Glauber dynamics of the Ising antiferromagnet in a field on the checkerboard lattice

Every site of the checkerboard lattice (each site has 4 axial bonds and 2 diagonal bonds) has a spin + or −. A configuration's weight has a factor 2/3 per axial bond with equal spins, 9/10 per diagonal bond with equal spins and 2 per +. At rate 1 each site is redrawn given the rest. Bound the generator's least nonzero decay rate Δ, for all large periodic systems whose sides are multiples of 6 cells.

All bounds and ranges are rounded outwards (lower limits down, upper ones up). The percentage width comes from the printed bounds.

Dobrushin's bound. A one-site difference between two coupled copies heals at rate 1. It spreads to a neighbour no faster than its influence, the total variation by which it changes that neighbour's law. So Δ ≥ 1 − Σ influence. Throughout, outside neighbours are treated as independent, even if shared or adjacent, which only adds cases. A site's law, as one neighbour (the partner) changes, with one row for each value of its odds:
other neighbours | odds +:− without the partner | P(+) if the partner is +, − | influence (decimals rounded up)
axial bond (largest only):
axial +++, diagonal ++ | 12:25 | 8/33, 18/43 | 250/1419
axial +++, diagonal +− | 16:27 | 32/113, 8/17 | 360/1921
axial +++, diagonal −− | 1600:2187 | 3200/9761, 800/1529 | 0.1954
axial ++−, diagonal ++ | 27:25 | 18/43, 81/131 | 1125/5633
axial ++−, diagonal +− | 4:3 | 8/17, 2/3 | 10/51
axial ++−, diagonal −− | 400:243 | 800/1529, 200/281 | 0.1886
axial +−−, diagonal ++ | 243:100 | 81/131, 729/929 | 0.1664
axial +−−, diagonal +− | 3:1 | 2/3, 9/11 | 5/33
diagonal bond (largest only):
axial ++++, diagonal + | 16:45 | 8/33, 32/113 | 152/3729
axial ++++, diagonal − | 320:729 | 32/113, 3200/9761 | 0.0447
axial +++−, diagonal + | 4:5 | 18/43, 8/17 | 38/731
axial +++−, diagonal − | 80:81 | 8/17, 800/1529 | 0.0527
axial ++−−, diagonal + | 9:5 | 81/131, 2/3 | 19/393
axial ++−−, diagonal − | 20:9 | 2/3, 200/281 | 38/843
axial +−−−, diagonal + | 81:20 | 729/929, 9/11 | 342/10219
axial +−−−, diagonal − | 5:1 | 9/11, 50/59 | 19/649
With the largest influences rounded up, 1 − (4·0.1998 + 2·0.0527) gives Δ ≥ 0.0954.

Pairs. Minus the generator is a sum H of projectors hₓ = 1 − (conditional average over site x), which commute unless adjacent, so H² ≥ H + Σ{h,h′} over bonds. Also {h,h′} ≥ −c(h + h′), with c the two sites' maximal correlation given the rest. The largest distinct values:
bond | their odds without each other | joint weights | c²
axial | 27:25, 27:25 | [[1458,2025], [2025,1250]] | 2278125²/(3483·3275·3483·3275) = 0.0399
diagonal | 80:81, 80:81 | [[6400,7200], [7200,6561]] | 0.00277
So the largest c on each bond equals the largest influence, and this gains nothing on Dobrushin.

The coefficient of h may depend on the other sites, which h leaves alone. An exact check shows {h,h′} + ah + a′h′ ≥ 0 with these a, listed by the site's odds without its partner, for partner +, −:
diagonal bond: 16:45 → 0.034, 0.044; 320:729 → 0.037, 0.048; 80:81 → 0.046, 0.061; 20:9 → 0.041, 0.056; 81:20 → 0.033, 0.042; 729:80 → 0.019, 0.024; 45:4 → 0.016, 0.022; 4:5 → 0.045, 0.058; 9:5 → 0.044, 0.057; 5:1 → 0.028, 0.039
axial bond: 12:25 → 0.188, 0.172; 16:27 → 0.184, 0.19; 1600:2187 → 0.18, 0.207; 27:25 → 0.185, 0.216; 400:243 → 0.163, 0.235; 243:100 → 0.149, 0.219; 100:27 → 0.117, 0.224; 2187:400 → 0.095, 0.195; 27:4 → 0.081, 0.195; 25:3 → 0.069, 0.194; 4:3 → 0.175, 0.227; 3:1 → 0.133, 0.222
Over its bonds, a site's a add up, for example, to 2·0.034 + 4·0.188 = 0.82 amid axial ++++, diagonal ++; 2·0.045 + 0.172 + 3·0.185 = 0.817 amid axial +++−, diagonal ++; 0.046 + 0.058 + 0.19 + 3·0.175 = 0.819 amid axial +++−, diagonal +−; 2·0.044 + 2·0.216 + 2·0.149 = 0.818 amid axial ++−−, diagonal ++; 0.041 + 0.057 + 2·0.227 + 2·0.133 = 0.818 amid axial ++−−, diagonal +−; 0.042 + 0.028 + 0.081 + 3·0.222 = 0.817 amid axial +−−−, diagonal +−; 2·0.061 + 0.207 + 3·0.163 = 0.818 amid axial +++−, diagonal −−; 2·0.056 + 2·0.235 + 2·0.117 = 0.816 amid axial ++−−, diagonal −−. The largest possible sum is 0.82, so Δ ≥ 0.18.

Clusters. A semidefinite program shares the products in H² among the bonds and the connected sets of k sites, so that each set's Σb{h,h′} + Σah is ≥ 0 for every boundary. Then Δ ≥ 1 − Σa, summed over the sets that contain a site.
k | shapes | boundary cases | Δ ≥ (each a constant) | Δ ≥ (each a depends on the neighbours) | unknowns in the latter | seconds
2 | 2 | 133 | 0.0958 | 0.184 | 44 | 0.2
3 | 4 | 2394 | 0.319 | 0.381 | 274 | 8
Without the positive products of non-neighbours, k = 3 gives 0.380.

Upper bound. Δ ≤ ⟨H²⟩/⟨H⟩ for any test function. Take Σεₓuₓ, with u = 1, −1 on +, − and ε changing sign across axial bonds only. With dₓ = hₓuₓ, the ratio is 1 + 2Σ_bonds Re(ε*ε′)⟨dd′⟩/Σ_sites |ε|²⟨d²⟩. Each average lies between its extremes over all boundary conditions of a surrounding patch:
patch | ⟨d²⟩ | ⟨dd′⟩ axial | ⟨dd′⟩ diagonal | Δ ≤
10 sites (0.06 s) | 0.753 to 0.897 | 0.125 to 0.167 | 0.0283 to 0.0433 | 0.540
14 sites (0.09 s) | 0.768 to 0.894 | 0.13 to 0.162 | 0.0314 to 0.0419 | 0.513
20 sites (2 s) | 0.808 to 0.879 | 0.138 to 0.155 | 0.0342 to 0.0411 | 0.466
Per cell, the last is 1 + (−8·0.138 + 4·0.0411)/(2·0.879). So 0.381 ≤ Δ ≤ 0.466, a width of 18% of the upper bound.